Weighted cluster bounds for the ionic Hubbard model on the honeycomb lattice at n = 3/2

Spin-½ electrons move on an infinite two-dimensional lattice with sites A and B in each cell. Each cell's bonds, with the far end's cell offset in brackets, are A–B, B–A(1,0), B–A(0,1). Each site has three bonds.

  H = −Σ_bonds t T_ij + Σ_sites [U d_i + ε n_i],

with T_ij = Σ_σ (c†_iσ c_jσ + h.c.), n_i = n_i↑ + n_i↓ and d_i = n_i↑ n_i↓. Here t = 1 and U = 5; ε = 3 on A; ε = −3 on B. There are n = 3/2 electrons per site, or 3 per cell, and e is the ground-state energy per site. How well do clusters of 2 to 8 sites, and stars, bound e from below?

Bounds are rounded outwards (lower ones down, upper ones up), and levels are rounded down unless marked “about”. Unless stated otherwise, gaps and percentages come from the printed numbers.

Single bonds. Sharing each site's terms equally among its bonds writes H as a sum of two-site operators h.
  3 per cell (1 = A, 2 = B): h = −T_12 + (5/3)(d_1 + d_2) + n_1 − n_2. Its covalent and two ionic singlets form [[0, −√2, −√2], [−√2, 11/3, 0], [−√2, 0, −1/3]]. With N = 0 to 4 electrons the lowest levels are 0, −√2 ≥ −1.4143, −1.7651, 5/3 − √2 ≥ 0.2524 and 10/3.
A bond holds N = 3 on average, and that level lies on the levels' lower convex hull, so e ≥ 3/2 × [0.2524] = 0.3786.

Stars. Give each site its own terms, with μ = 6, and half of each of its bonds. Its neighbours then enter through a single orbital 2, with hopping ½√(Σt²).
  A: Σt² = 3 × 1², so h = −√0.75 T_12 + 5 d_1 − 3 n_1, with lowest levels 0, −1.5 − √3 ≥ −3.2321, −3.9015, −2 − 0.5√7 ≥ −3.3229 and −1 for N = 0 to 4.
  B: Σt² = 3 × 1², so h = −√0.75 T_12 + 5 d_1 − 9 n_1, with lowest levels 0, −4.5 − √21 ≥ −9.0826, −13.3537, −11 − 0.5√19 ≥ −13.1795 and −13 for N = 0 to 4.
So e ≥ [−3.9015 − 13.3537 + 6 × 3]/2 = 0.3724.

Upper bounds come from trial states. Uncorrelated sites, filled at random so as to minimize just the on-site terms, have energy 1. A Hartree–Fock state in a tripled cell (local spins up to 0.46, hardly any net spin) gives e ≤ 0.7634. Separate strips holding 11/12 of the bonds, in matrix-product states of bond dimension 50, give e ≤ 0.7824. A gap is the distance from a lower bound to 0.7634, relative to the energy 1 − 0.7634 = 0.2366 gained over the uncorrelated sites.

Anderson's clusters. Averaging a ground state over the lattice's symmetries keeps its energy and gives equivalent terms equal means. So if a cluster operator h has the same total coefficient, for each type of term, as one cell of H − μ Σ n_i, then 2e − 3μ = ⟨h⟩, which is at least the lowest level λ of h over all sectors of particle number and Sᶻ. Each bound has its own best μ, and a cluster's means refer to a mixture of the lowest states of h with the right density. The table gives the lower bound on e when each total is shared equally, and when the shares are optimized. Sites are named by position, so B10 is site B of cell (1,0).
row | sites | shape | bonds | largest sector | equal weights | optimized | gap | seconds
(a) | A00 B00 A01 | path | 2 | 9 | 0.5699 | 0.5699 | 82% | <0.1
(b) | A00 B00 A01 A10 | star | 3 | 36 | 0.7015 | 0.7015 | 26% | <0.1
(c) | A01 B01 A10 B10 A11 | path | 4 | 100 | 0.6077 | 0.6197 | 61% | 0.1
(d) | A00 B00 A01 B01 A10 | tree | 4 | 100 | 0.6067 | 0.7042 | 25% | 0.2
(e) | B00 A01 B01 A10 B10 A11 | 6-ring | 6 | 400 | 0.6467 | 0.6467 | 49% | 0.1
(f) | A01 B01 A02 B10 A11 B11 | tree | 5 | 400 | 0.5739 | 0.7075 | 24% | 0.5
(g) | A00 B00 A01 B01 A10 B10 A11 | 6-ring, one dangling site | 7 | 1225 | 0.6731 | 0.7120 | 22% | 1
(h) | A01 B01 A02 B02 B10 A11 B11 | tree | 6 | 1225 | 0.5852 | 0.7131 | 21% | 2
(i) | A01 B01 A02 B02 B10 A11 B11 A12 | 6-ring, two dangling sites | 8 | 4900 | 0.6385 | 0.7158 | 20% | 26
(j) | A01 B01 A02 A10 B10 A11 B11 A20 | tree | 7 | 4900 | 0.6539 | 0.7225 | 17% | 4
With equal weights (c), (d), (e), (f), (g), (h), (i) and (j) each lose to some smaller cluster. Optimized, (d) with 5 sites beats every equal-weight row. At equal size, optimized (f) beats (e), (h) beats (g) and (j) beats (i) despite having fewer bonds.

Number the sites as listed, from 1. Row (c) has bonds 12 25 34 45. Its optimized weights, at μ = 7.48, round to
  h = −1.19(T_12 + T_34)/2 − 1.81(T_25 + T_45)/2 + 0.88(d_1 + d_3)/2 + 4.12 d_5 + 5(d_2 + d_4)/2 − 1.06(n_1 + n_3)/2 − 3.42 n_5 − 10.48(n_2 + n_4)/2.
With 0, 1, 2, … electrons the lowest levels are about 0.00, −5.95, −11.48, −15.69, −18.85, −20.40, −20.88, −21.201, −21.200, −21.07, −19.92. The proved minimum gives e ≥ [−21.2007 + 7.48 × 3]/2 ≥ 0.6196. A separate certificate, not shown, has less rounded coefficients, and its own minimum over all particle numbers gives 0.6197.

Row (d) has bonds 12 23 25 34. Its optimized weights, at μ = 7.54, round to
  h = −1.86(T_12 + T_25)/2 − 1.07 T_23 − 0.07 T_34 + 3.1(d_1 + d_5)/2 + 1.9 d_3 + 5.17 d_2 − 0.17 d_4 − 2.84(n_1 + n_5)/2 − 1.7 n_3 − 10.61 n_2 + 0.07 n_4.
The levels are about 0.00, −10.92, −17.27, −18.82, −20.20, −21.176, −21.209, −21.212, −21.211, −20.80, −20.16. The proved minimum gives e ≥ [−21.2123 + 7.54 × 3]/2 ≥ 0.7038. A separate certificate with less rounded coefficients gives 0.7042.

Row (f) has bonds 12 23 25 45 56. Its optimized weights, at μ = 7.43, round to
  h = −1.66(T_12 + T_23)/2 − 1.14 T_25 − 0.2(T_45 + T_56)/2 + 2.68(d_1 + d_3)/2 + 2.32 d_5 + 5.36 d_2 − 0.36(d_4 + d_6)/2 − 2.48(n_1 + n_3)/2 − 1.95 n_5 − 10.57 n_2 + 0.14(n_4 + n_6)/2.
The levels are about 0.00, −10.86, −16.99, −18.66, −19.87, −20.78, −20.838, −20.832, −20.861, −20.875, −20.853, −20.46, −19.72. The proved minimum gives e ≥ [−20.8751 + 7.43 × 3]/2 ≥ 0.7074. A separate certificate with less rounded coefficients gives 0.7075.

Row (j) has bonds 12 23 26 45 56 58 67. In its certificate, at μ = 7.31, h is the sum over rows of the coefficient times the average of the operators.
operators | equal share | mean at equal shares (uncertified) | optimized coefficient, rounded
T_ij, total −3:
  T_12, T_23, T_45, T_58 | 4/7 | 0.55 | −1.56
  T_26, T_56 | 2/7 | 0.43 | −1.31
  T_67 | 1/7 | 0.36 | −0.13
d_i on A, total 5:
  d_1, d_3, d_4, d_8 | 4/5 | 0.13 | 2.51
  d_6 | 1/5 | 0.14 | 2.49
d_i on B, total 5:
  d_2, d_5 | 2/3 | 0.85 | 4.96
  d_7 | 1/3 | 0.96 | 0.04
n_i on A, total −4.31:
  n_1, n_3, n_4, n_8 | 4/5 | 1.11 | −2.33
  n_6 | 1/5 | 1.11 | −1.98
n_i on B, total −10.31:
  n_2, n_5 | 2/3 | 1.85 | −10.14
  n_7 | 1/3 | 1.96 | −0.17
The levels are about 0.00, −5.39, −10.56, −13.99, −16.90, −18.14, −18.71, −19.28, −19.78, −20.18, −20.39, −20.485, −20.485, −20.41, −20.28, −20.05, −19.24. The proved minimum gives e ≥ [−20.4853 + 7.31 × 3]/2 ≥ 0.7223. A separate certificate with less rounded coefficients gives 0.7225. Equal weights let ⟨T_12⟩ exceed ⟨T_67⟩ by 0.19, and the optimum brings both to about 0.40.

Reweighting (j) gains 0.0686, or 63% of its gap at equal weights. By the unrounded bounds of separate runs, reweighting only d_i gives 46% of that gain, only n_i gives 44% and only T_ij gives 13%. Reweighting all but d_i gives 86%, all but n_i gives 85% and all but T_ij gives 56%.

The gap 0.0409 of (j) splits among the terms of H by the difference of their uncertified means:
term | coefficient per site | mean in the bound | in the best trial state | part of the gap
T_ij | −1.5 | 0.3998 | 0.3005 | 0.149
d_i on A | 2.5 | 0.1086 | 0.0711 | −0.094
d_i on B | 2.5 | 0.9065 | 0.9338 | 0.068
n_i on A | 1.5 | 1.0948 | 1.0674 | −0.041
n_i on B | −1.5 | 1.9052 | 1.9327 | −0.041

Result: 0.7225 ≤ e ≤ 0.7634, a gap of 17%. The lower bound comes from the separate certificate for row (j).